Do the charges −1, −1.2 and 1.2 bind at masses 1, 1 and 1?

In the 3D continuum (ħ = 1), three particles with masses 1, 1 and 1 and charges −1, −1.2 and 1.2 have
H = p₁²/2 + p₂²/2 + p₃²/2 + 1.2/r₁₂ − 1.2/r₁₃ − 1.44/r₂₃.
E is the bottom of the spectrum at zero total momentum, with no exchange symmetry imposed.

Final and intermediate bounds are rounded outwards (lower ones down, upper ones up), with their coefficients rounded in the safe direction. Percentages come from the printed numbers.

1. The threshold. The atom 13 has reduced mass 1/2 and energy −0.36 and the atom 23 has reduced mass 1/2 and energy −0.5184, so binding means E < −0.5184.

2. One exponential. Any state's mean energy bounds E from above. Put r₁₂ = x + y, r₁₃ = x + z, r₂₃ = y + z, with volume r₁₂r₁₃r₂₃ dx dy dz. For the weight exp(−αx − βy − γz), let Π = αβγ. In units of 1/Π³, the overlap (the integral of 1) is 2(α + β + γ)(αβ + αγ + βγ) − 4Π, and the integral of 1/r₁₂ is 2α²β² + (α + β + γ)Π. By parts, ψ = e^(−F) has ⟨p²⟩ = ⟨∇²F⟩/2. Between two exponentials with exponents a, b and a′, b′ at a particle, its p² gives (a + b)(a′ + b′) − (ab′ + a′b)(1 − cos θ), with θ the angle there, and the integral of 1 − cos θ₁ is 4α²(β + γ). Take ψ = exp(−r₁₃/2 − 13r₂₃/2).
ψ² has (α, β, γ) = (1, 13, 14), Π = 182 and overlap 2·28·209 − 4·182 = 10976. 1/r₁₂ gives 2·13² + 5096 = 5434, 1/r₁₃ gives 2·14² + 5096 = 5488 and 1/r₂₃ gives 2·182² + 5096 = 71344.
Then p₁² gives (1/2)·5488 = 2744, p₂² gives (13/2)·71344 = 463736 and p₃² gives (1/2)·5488 + (13/2)·71344 = 466480. The kinetic energy is (1/2)·2744 + (1/2)·463736 + (1/2)·466480 = 466480 and the net attraction is −1.2·5434 + 1.2·5488 + 1.44·71344 = 102800.16.
Multiplying the exponents by λ gives ⟨H⟩ ≤ 42.5λ² − 9.36590λ. At λ ≈ 0.1102, E ≤ −9.36590²/(4·42.5) ≤ −0.51600. That is 0.46% above −0.5184.

3. Two exponentials. Take ψ = φ + χ/2, with φ = exp(−r₁₃ − 13r₂₃) and χ = exp(−9r₁₃ − 5r₂₃).
φ² has (α, β, γ) = (2, 26, 28), Π = 1456 and overlap 2·56·836 − 4·1456 = 87808. 1/r₁₂ gives 2·52² + 81536 = 86944, 1/r₁₃ gives 2·56² + 81536 = 87808 and 1/r₂₃ gives 2·728² + 81536 = 1141504.
Then p₁² gives 87808, p₂² gives 13·1141504 = 14839552 and p₃² gives 87808 + 13·1141504 = 14927360. The kinetic energy is (1/2)·87808 + (1/2)·14839552 + (1/2)·14927360 = 14927360 and the net attraction is −1.2·86944 + 1.2·87808 + 1.44·1141504 = 1644802.56.
φχ has (α, β, γ) = (10, 18, 28), Π = 5040 and overlap 2·56·964 − 4·5040 = 87808. 1/r₁₂ gives 2·180² + 282240 = 347040, 1/r₁₃ gives 2·280² + 282240 = 439040 and 1/r₂₃ gives 2·504² + 282240 = 790272. The three 1 − cos θ give 18400, 49248 and 87808.
Then p₁² gives 9·87808 = 790272, p₂² gives 65·87808 = 5707520 and p₃² gives 196·87808 − 122·87808 = 6497792. The kinetic energy is (1/2)·790272 + (1/2)·5707520 + (1/2)·6497792 = 6497792 and the net attraction is −1.2·347040 + 1.2·439040 + 1.44·790272 = 1248391.68.
χ² has (α, β, γ) = (18, 10, 28), Π = 5040 and overlap 2·56·964 − 4·5040 = 87808. 1/r₁₂ gives 2·180² + 282240 = 347040, 1/r₁₃ gives 2·504² + 282240 = 790272 and 1/r₂₃ gives 2·280² + 282240 = 439040.
Then p₁² gives 9·790272 = 7112448, p₂² gives 5·439040 = 2195200 and p₃² gives 9·790272 + 5·439040 = 9307648. The kinetic energy is (1/2)·7112448 + (1/2)·2195200 + (1/2)·9307648 = 9307648 and the net attraction is −1.2·347040 + 1.2·790272 + 1.44·439040 = 1164096.
Relative to φ², the other two have the weights (13/45)³ ≈ 0.02410974 and (1/4)·(13/45)³ ≈ 0.006027435. The sums are about 90454.3 for the norm, 15140100 for the kinetic energy and 1681920 for the attraction.
Multiplying the exponents by λ gives ⟨H⟩ ≤ 167.379λ² − 18.5941λ. At λ ≈ 0.05554, E ≤ −18.5941²/(4·167.379) ≤ −0.51640.

Result: E ≤ −0.5184, the threshold itself. The trial states reach only −0.51640, so they fail to prove binding. Their failure doesn't prove its absence.

Second case. Three particles with masses 1, 1 and 1 and charges −1, −0.95 and 3/2 have
H = p₁²/2 + p₂²/2 + p₃²/2 + 0.95/r₁₂ − 3/(2r₁₃) − 1.425/r₂₃.

1. The threshold. The atom 13 has reduced mass 1/2 and energy −9/16 and the atom 23 has reduced mass 1/2 and energy −0.50765625, so binding means E < −9/16. Far away, particle 2 feels −0.475/r, which guarantees some binding but not how much.

2. One exponential. Take ψ = exp(−5r₁₃/2 − 2r₂₃).
ψ² has (α, β, γ) = (5, 4, 9), Π = 180 and overlap 2·18·101 − 4·180 = 2916. 1/r₁₂ gives 2·20² + 3240 = 4040, 1/r₁₃ gives 2·45² + 3240 = 7290 and 1/r₂₃ gives 2·36² + 3240 = 5832.
Then p₁² gives (5/2)·7290 = 18225, p₂² gives 2·5832 = 11664 and p₃² gives (5/2)·7290 + 2·5832 = 29889. The kinetic energy is (1/2)·18225 + (1/2)·11664 + (1/2)·29889 = 29889 and the net attraction is −0.95·4040 + (3/2)·7290 + 1.425·5832 = 15407.6.
Multiplying the exponents by λ gives ⟨H⟩ ≤ 10.25λ² − 5.28381λ. At λ ≈ 0.2577, E ≤ −5.28381²/(4·10.25) ≤ −0.68094. That is 21.1% below −9/16.

3. Two exponentials. Take ψ = φ + 2χ/3, with φ = exp(−4r₁₃ − 7r₂₃) and χ = exp(−r₁₂ − 7r₁₃ − 2r₂₃).
φ² has (α, β, γ) = (8, 14, 22), Π = 2464 and overlap 2·44·596 − 4·2464 = 42592. 1/r₁₂ gives 2·112² + 108416 = 133504, 1/r₁₃ gives 2·176² + 108416 = 170368 and 1/r₂₃ gives 2·308² + 108416 = 298144.
Then p₁² gives 4·170368 = 681472, p₂² gives 7·298144 = 2087008 and p₃² gives 4·170368 + 7·298144 = 2768480. The kinetic energy is (1/2)·681472 + (1/2)·2087008 + (1/2)·2768480 = 2768480 and the net attraction is −0.95·133504 + (3/2)·170368 + 1.425·298144 = 553578.4.
φχ has (α, β, γ) = (12, 10, 20), Π = 2400 and overlap 2·42·560 − 4·2400 = 37440. 1/r₁₂ gives 2·120² + 100800 = 129600, 1/r₁₃ gives 2·240² + 100800 = 216000 and 1/r₂₃ gives 2·200² + 100800 = 180800. The three 1 − cos θ give 17280, 12800 and 35200.
Then p₁² gives 32·37440 − 4·17280 = 1128960, p₂² gives 21·37440 − 7·12800 = 696640 and p₃² gives 99·37440 − 57·35200 = 1700160. The kinetic energy is (1/2)·1128960 + (1/2)·696640 + (1/2)·1700160 = 1762880 and the net attraction is −0.95·129600 + (3/2)·216000 + 1.425·180800 = 458520.
χ² has (α, β, γ) = (16, 6, 18), Π = 1728 and overlap 2·40·492 − 4·1728 = 32448. 1/r₁₂ gives 2·96² + 69120 = 87552, 1/r₁₃ gives 2·288² + 69120 = 235008 and 1/r₂₃ gives 2·108² + 69120 = 92448.
Then p₁² gives 87552 + 7·235008 = 1732608, p₂² gives 87552 + 2·92448 = 272448 and p₃² gives 7·235008 + 2·92448 = 1829952. The kinetic energy is (1/2)·1732608 + (1/2)·272448 + (1/2)·1829952 = 1917504 and the net attraction is −0.95·87552 + (3/2)·235008 + 1.425·92448 = 401076.
Relative to φ², the other two have the weights (4/3)·(77/75)³ ≈ 1.4428697 and (4/9)·(77/54)³ ≈ 1.2885711. The sums are about 138424.6 for the norm, 7782926 for the kinetic energy and 1731978 for the attraction.
Multiplying the exponents by λ gives ⟨H⟩ ≤ 56.2251λ² − 12.5120λ. At λ ≈ 0.1113, E ≤ −12.5120²/(4·56.2251) ≤ −0.69608.

Result: E ≤ −0.69608. The system is bound by at least 0.69608 − 9/16 = 0.13358, or about 23.7% of the atom's binding energy. A large basis gives −0.70848 (uncertified), so the proof finds about 92% of the binding.
Step 3's state has ⟨1/r₁₂⟩ ≤ 0.349, ⟨1/r₁₃⟩ ≈ 0.631 and ⟨1/r₂₃⟩ ≈ 0.545. So it stays below −9/16 while the coefficient of 1/r₁₂ is under 0.95 + 0.13358/0.349 ≥ 1.33.